Rydberg blockade on a 12-site patch of the maple-leaf lattice, at detuning Δ = 2

12 atoms sit on a triangular grid of spacing 1 (dots are empty):
 .   .   1   2
   .   3   4
 .   .   5   6
   7   8   9
10  11  12   .
A radius of 1.3 blockades 21 pairs: 1–2, 1–3, 1–4, 2–4, 3–4, 3–5, 4–5, 4–6, 5–6, 5–8, 5–9, 6–9, 7–8, 7–10, 7–11, 8–9, 8–11, 8–12, 9–12, 10–11, 11–12. No such pair may be doubly excited. In units of half the Rabi frequency, H = −Σ σˣᵢ − Δk on the allowed configurations, where k counts excited atoms and Δ = 2. Bound the lowest energy E₀.

Bounds, including those on Hψ/ψ, ⟨k⟩ and the cliques' levels, are rounded outwards (lower ones down, upper ones up). Widths come from the printed bounds.

Keeping the blockade only inside the cliques {1,3}, {2}, {4,5,6}, {7,10,11}, {8,9,12} enlarges the space, which can only lower the energy. Each clique is then a superatom whose drive grows as √size, with lowest level −(2 + √(4 + 4×3))/2 = −3, −(2 + √(4 + 4×2))/2 > −2.733 and −(2 + √(4 + 4×1))/2 > −2.415, so E₀ ≥ −3×3 − 2.733 − 2.415 = −14.148.

Off-diagonal elements are ≤ 0, so E₀ ≥ min Hψ/ψ for any ψ > 0 (Barta). The N(k) configurations with k excitations leave at most F(k) atoms free to be excited. Take ψ = 1.15ᵏ. Then Hψ/ψ (last column) is lowest for an excited set that leaves the most free:
k | N | such a set | its free atoms | F | −k/1.15 − 2k − 1.15F ≥
0 | 1 | {} | {1…12} | 12 | −13.8
1 | 12 | {2} | {3,5…12} | 9 | −13.22
2 | 45 | {2,3} | {6…12} | 7 | −13.79
3 | 59 | {2,3,6} | {7,8,10,11,12} | 5 | −14.36
4 | 24 | {2,3,6,10} | {8,12} | 2 | −13.78
5 | 3 | {2,3,6,7,12} | {} | 0 | −14.35
So this ψ gives E₀ ≥ −14.36. From above, ψ = 2.7ᵏ weights the rows by N×7.29ᵏ ≈ 1, 87.5, 2391, 22,858, 67,783, 61,767. The unrounded weights give ⟨k⟩ ≥ 4.218, so E₀ ≤ −(2 + 2/2.7)⟨k⟩ ≤ −11.56.

Now let ψ be any function of k. Barta gives E₀ ≥ −14.06 if every ratio r(k) = ψ(k+1)/ψ(k) has F(k)r(k) ≤ 14.06 − 2k − k/r(k−1). Rounding each down:
  r(0) = 14.06/12 → 1.171
  r(1) = (14.06 − 2 − 1/1.171)/9 → 1.245
  r(2) = (14.06 − 4 − 2/1.245)/7 → 1.207
  r(3) = (14.06 − 6 − 3/1.207)/5 → 1.114
  r(4) = (14.06 − 8 − 4/1.114)/2 → 1.234
and finally 14.06 − 10 − 5/1.234 ≈ 0.0081 ≥ 0. This is a tridiagonal eigenproblem with squared off-diagonals (k+1)F(k) = 12, 18, 21, 20, 10. Rayleigh's upper bound replaces F(k) by its mean (k+1)N(k+1)/N(k), giving 12, 2²×45/12 ≈ 15.0, 3²×59/45 ≈ 11.8, 4²×24/59 ≈ 6.51, 5²×3/24 ≈ 3.13.

Or each excited atom brings its own factor:
atoms | neighbours | factor | true occupation ≈
2 | 2: {1,4} | 1.9 | 0.84
10 | 10: {7,11} | 1.27 | 0.58
1 | 1: {2,3,4} | 0.56 | 0.004
3 | 3: {1,4,5} | 1.9 | 0.84
6 | 6: {4,5,9} | 1.86 | 0.84
7 | 7: {8,10,11} | 1.27 | 0.21
12 | 12: {8,9,11} | 1.27 | 0.58
9 | 9: {5,6,8,12} | 0.5 | 0.004
11 | 11: {7,8,10,12} | 0.47 | 0.005
4 | 4: {1,2,3,5,6} | 0.33 | 0.0002
5 | 5: {3,4,6,8,9} | 0.56 | 0.003
8 | 8: {5,7,9,11,12} | 1.27 | 0.20
Of the 144 configurations, none is worse than the first of these three:
  {2,3,9,11} excited, none free: −8 − 2/1.9 − 1/0.5 − 1/0.47 ≥ −13.181
  {2,3,6,10,12} excited, none free: −10 − 2/1.9 − 1/1.86 − 2/1.27 ≥ −13.166
  {2,3,6,8,10} excited, none free: −10 − 2/1.9 − 1/1.86 − 2/1.27 ≥ −13.166
So E₀ ≥ −13.181, against −14.36 with one factor.

Barta's and Rayleigh's bounds, each optimized separately, with parameters counted after symmetry and widths relative to the 2.5825 that driving provably gains below −10:
  ψ(k), from the two tridiagonal eigenvalues (5 parameters): [−14.0560, −11.6590], 93%
  a factor per excited atom (12 parameters): [−13.1626, −12.5605], 23%
  × a function of k (16 parameters): [−12.8991, −12.5621], 13%
  × a factor per free atom (26 parameters, 0.1 s): [−12.6138, −12.5821], 1.2%
  × pair factors at distance 2 in the blockade graph (39 parameters, 0.1 s): [−12.5883, −12.5824], 0.23%
  eigenvector (all 144 configurations): [−12.5826, −12.5825]

Eigenvectors also give E₀ ≥ −11.5763 at Δ = 1.75 and −13.624 at 2.25. By concavity in Δ, the ground state's ⟨k⟩ lies between 4(12.5825 − 11.5763) = 4.0248 and 4(13.624 − 12.5825) = 4.166. So a measurement finds one of the 3 maximum independent sets with probability ≥ ⟨k⟩ − 4 ≥ 0.0248 (numerically 0.38).